Gap of a valence-bond solid of spins 3/2 and 2

An infinite chain repeats the sites A, B, C, D, E, of spins 3/2, 3/2, 3/2, 3/2, 2. H = Σhᵢ has P(3) on AB, P(2) + P(3) on BC, P(3) on CD, P(5/2) + P(7/2) on DE and P(5/2) + P(7/2) on EA, where P(J) projects two neighbours on total spin J. Bound the bulk gap Δ.

All bounds are rounded outwards (lower ones down, upper ones up). The percentage width comes from the printed bounds, as does the percentage after “at least”, which is rounded down.

The ground state Ω has n = 1, 2, 1, 2, 2 spin-½ singlets on AB, BC, CD, DE, EA, which caps J at 2, 1, 2, 3/2, 3/2, and is unique by the AKLT argument. With x = Sᵢ·Sᵢ₊₁:
AB, CD: J = 0, 1, 2, 3 has x = −15/4, −11/4, −3/4, 9/4, so h = (4x + 15)(4x + 11)(4x + 3)/5760
BC: J = 0, 1, 2, 3 has x = −15/4, −11/4, −3/4, 9/4, so h = −(4x + 15)(4x + 11)(x − 3)/360
DE, EA: J = 1/2, 3/2, 5/2, 7/2 has x = −9/2, −3, −1/2, 3, so h = −(2x + 9)(x + 3)(x − 4)/90

Upper bounds. The single mode ΣuᵢSᵢᶻΩ is orthogonal to Ω. Sᵢᶻ raises a bond's total spin J by at most 1, so the bond costs K|uᵢ − uᵢ₊₁|², with K the product of the top J's probability, the mean squared matrix element and the first penalty. Correlations are ⟨SᵢᶻSⱼᶻ⟩ = (Sᵢ+1)(Sⱼ+1)/3 times −n/(n+2) for each bond between.
bond | J: probability | squared element | K | −n/(n+2)
AB | 0: 1/6, 1: 5/12, 2: 5/12 | 2 → 3: 7/20 | 7/48 | −1/3
BC | 0: 3/8, 1: 5/8 | 1 → 2: 2/3 | 5/12 | −1/2
CD | 0: 1/6, 1: 5/12, 2: 5/12 | 2 → 3: 7/20 | 7/48 | −1/3
DE | 1/2: 1/2, 3/2: 1/2 | 3/2 → 5/2: 7/10 | 7/20 | −1/2
EA | 1/2: 1/2, 3/2: 1/2 | 3/2 → 5/2: 7/10 | 7/20 | −1/2
For uᵢ = (−1)ⁱ a cell has energy 169/30 and squared norm 5114/213, so Δ ≤ 0.235. Multiplying uᵢ by 3, 1, 1, 3, 0 on A, B, C, D, E changes these to 379/30 and 11900/213, so Δ ≤ 0.227. Optimizing a plane wave that alters Ω's matrix-product tensors on 1, 2, 3 sites (20, 81, 304 parameters, 0.2 s) gives Δ ≤ 0.227, 0.1971, 0.1951 at a phase per cell of π. On 2 sites, waves with Sᶻ = 0, 1, 2 give 0.1971, 0.1971, 0.526.

On three sites the penalized spins of the two bonds overlap by 6j symbols. The lowest sectors of h₁ + h₂ with several states in which both bonds can be penalized:
sites | total spin | bond spins | overlaps | least nonzero level
ABC | 3/2 | 3 × 2,3 | [[√35/20,1/20]] | 7/10
ABC | 5/2 | 3 × 2,3 | [[√10/5,1/5]] | (E − 1)(25E² − 50E + 14) = 0, E = (5 − √11)/5
ABC | 7/2 | 3 × 2,3 | [[√3/2,1/2]] | 1
CDE | 1 | 3 × 5/2 | [[√2/10]] | 50E² − 100E + 49 = 0, E = (10 − √2)/10
CDE | 2 | 3 × 5/2,7/2 | [[3√21/35,√7/35]] | 3/5
CDE | 3 | 3 × 5/2,7/2 | [[9√7/35,√70/35]] | (E − 1)(25E² − 50E + 12) = 0, E = (5 − √13)/5
DEA | 1 | 5/2 × 5/2 | [[3/10]] | 7/10
DEA | 2 | 5/2,7/2 × 5/2,7/2 | [[47/70,4√3/35], [4√3/35,1/35]] | (50E² − 65E + 14)(50E² − 135E + 84) = 0, E = (13 − √57)/20
DEA | 3 | 5/2,7/2 × 5/2,7/2 | [[23/35,6√10/35], [6√10/35,1/7]] | 4/5
BCD has the same least levels as ABC.
EAB has the same least levels as CDE.
Over all sectors, listed or not, the nonzero levels are at least 0.3366 on ABC and BCD; 0.2788 on CDE and EAB; 0.2725 on DEA. As H² ≥ Σ(hᵢ + hᵢ₊₁)² − Σhᵢ², and h² is at most its largest weight times h, H² ≥ γH holds with γ, set by DE, equal to 0.2788 + 0.2725 − 1, which is not positive.

Lower bounds. Let εₘ be the least nonzero level of m consecutive terms with open ends. Terms more than 1 apart commute, so their products are ≥ 0, and ‖h‖ ≤ 1. Squaring the block and adding its translates, as Knabe did, then gives Δ ≥ (mεₘ − 1)/(m − 1). Gosset and Mozgunov's weights j(m + 1 − j) on the terms give (35/32)(ε₅ − 1/7) at m = 5. More flexibly, a semidefinite program makes Σᵢⱼhᵢhⱼ/(m − |i − j|) − γΣhᵢ/m + Y⊗1 − 1⊗Y ≥ 0 on the block, where Y acts on the excited states of m − 1 terms, within each total spin. Over all translates Y cancels and only distant products are missing, so H² ≥ γH and Δ ≥ γ.
m | largest matrix | εₘ ≥ | its total spin and sites | Knabe | Gosset–Mozgunov | unknowns in Y | γ | seconds
2 | 4 | 0.2725 | 2, DEA | none | none | 8 | fails (≈ −0.40) | 0.05
3 | 12 | 0.2479 | 3/2, CDEA | none | none | 95 | 0.107 | 0.3
4 | 40 | 0.2155 | 3, CDEAB | none | 0.0184 | 1128 | 0.1887 | 1
5 | 160 | 0.2234 | 3/2, BCDEAB | 0.0292 | 0.0880 | – | not run | 0.3

What mattered at m = 4. Each version of that inequality is limited by a worst block state (uncertified), whose products at distance 0, 1, … add up to about the best γ, in units of its energy. With Y = 0 it has 15, 35, 35, 15% of its energy on successive terms, whereas Y forces equal shares, on average over where the block starts.
version | % of its energy in the leading parts of h | products by distance | γ
Y = 0 | DE(5/2): 33.2, EA(5/2): 33.2, AB(3): 15.2, CD(3): 15.2, the rest: 3.2 | 1.0000, −1.1200, 0.1275, 0.0014 | 0.00891
no products beyond distance 1 | DE(5/2): 25, EA(5/2): 25, AB(3): 17, CD(3): 17, the rest: 16 | 1.000, −1.052 | none
full | DE(5/2): 24, EA(5/2): 24, AB(3): 18, CD(3): 18, the rest: 16 | 1.000, −0.924, 0.109, 0.003 | 0.1887

So 0.1887 ≤ Δ ≤ 0.1951, a width of 3.3% of the upper bound. The bound from the best explicit u above is too high by at least 16%.